Rydberg blockade on a 27-site patch of the maple-leaf lattice, at detuning Δ = 4

27 atoms sit on a triangular grid of spacing 1 (dots are empty):
 .   .   1   2   .   .
   .   3   4   .   5   .
 .   .   6   7   8   9
  10  11  12  13  14   .
15  16  17   .  18  19
   .  20  21  22  23  24
 .   .  25  26  27   .
A radius of 1.9 blockades 96 pairs. No such pair may be doubly excited. In units of half the Rabi frequency, H = −Σ σˣᵢ − Δk on the allowed configurations, where k counts excited atoms and Δ = 4. Bound the lowest energy E₀.

Bounds, including those on Hψ/ψ, ⟨k⟩ and the cliques' levels, are rounded outwards (lower ones down, upper ones up). Widths come from the printed bounds.

Keeping the blockade only inside the cliques {1,2,3,4}, {5,8,9,14}, {6,7,12,13}, {10,11,15,16}, {17,20,25}, {18,19,23,24}, {21,22,26,27} enlarges the space, which can only lower the energy. Each clique is then a superatom whose drive grows as √size, with lowest level −(4 + √(16 + 4×4))/2 > −4.829 and −(4 + √(16 + 4×3))/2 > −4.646, so E₀ ≥ −6×4.829 − 4.646 = −33.62.

Off-diagonal elements are ≤ 0, so E₀ ≥ min Hψ/ψ for any ψ > 0 (Barta). The N(k) configurations with k excitations leave at most F(k) atoms free to be excited. Take ψ = 1.24ᵏ. Then Hψ/ψ (last column) is lowest for an excited set that leaves the most free:
k | N | such a set | its free atoms | F | −k/1.24 − 4k − 1.24F ≥
0 | 1 | {} | {1…27} | 27 | −33.48
1 | 27 | {1} | {5,7…27} | 22 | −32.09
2 | 255 | {1,5} | {10,11,12,13,15…27} | 17 | −30.7
3 | 1056 | {1,7,9} | {10,15,16,17,18,20…27} | 13 | −30.54
4 | 1973 | {10,20,22,24} | {1…5,7,8,9,12,14} | 10 | −31.63
5 | 1539 | {1,10,20,22,24} | {5,7,8,9,12,14} | 6 | −31.48
6 | 396 | {1,10,12,20,22,24} | {5,9,14} | 3 | −32.56
7 | 19 | {1,5,10,12,19,20,27} | {} | 0 | −33.65
So this ψ gives E₀ ≥ −33.65. From above, ψ = 10.2ᵏ weights the rows by N×104.04ᵏ, mostly k = 6 (16.6%) and k = 7 (82.8%). The unrounded weights give ⟨k⟩ ≥ 6.821, so E₀ ≤ −(4 + 2/10.2)⟨k⟩ ≤ −28.62.

Now let ψ be any function of k. Barta gives E₀ ≥ −32.6 if every ratio r(k) = ψ(k+1)/ψ(k) has F(k)r(k) ≤ 32.6 − 4k − k/r(k−1). Rounding each down:
  r(0) = 32.6/27 → 1.207
  r(1) = (32.6 − 4 − 1/1.207)/22 → 1.262
  r(2) = (32.6 − 8 − 2/1.262)/17 → 1.353
  r(3) = (32.6 − 12 − 3/1.353)/13 → 1.414
  r(4) = (32.6 − 16 − 4/1.414)/10 → 1.377
  r(5) = (32.6 − 20 − 5/1.377)/6 → 1.494
  r(6) = (32.6 − 24 − 6/1.494)/3 → 1.527
and finally 32.6 − 28 − 7/1.527 ≈ 0.016 ≥ 0. This is a tridiagonal eigenproblem with squared off-diagonals (k+1)F(k) = 27, 44, 51, 52, 50, 36, 21. Rayleigh's upper bound replaces F(k) by its mean (k+1)N(k+1)/N(k), giving 27, 2²×255/27 ≈ 37.8, 3²×1056/255 ≈ 37.3, 4²×1973/1056 ≈ 29.9, 5²×1539/1973 ≈ 19.5, 6²×396/1539 ≈ 9.26, 7²×19/396 ≈ 2.35.

Barta's and Rayleigh's bounds, each optimized separately, with parameters counted after symmetry and widths relative to the 2.4117 that driving provably gains below −28:
  ψ(k), from the two tridiagonal eigenvalues (7 parameters): [−32.5919, −28.7010], 161%
  a factor per excited atom (27 parameters, 0.3 s): [−33.0965, −30.3958], 112%
  × a function of k (33 parameters, 0.2 s): [−31.7938, −30.3960], 58%
  × a factor per free atom (60 parameters, 2 s): [−30.5728, −30.4107], 6.7%
  eigenvector (all 5266 configurations): [−30.4118, −30.4117]

Eigenvectors also give E₀ ≥ −28.7958 at Δ = 3.75 and −32.0406 at 4.25. By concavity in Δ, the ground state's ⟨k⟩ lies between 4(30.4117 − 28.7958) = 6.4636 and 4(32.0406 − 30.4117) = 6.5156. So a measurement finds one of the 19 maximum independent sets with probability ≥ ⟨k⟩ − 6 ≥ 0.4636 (numerically 0.59).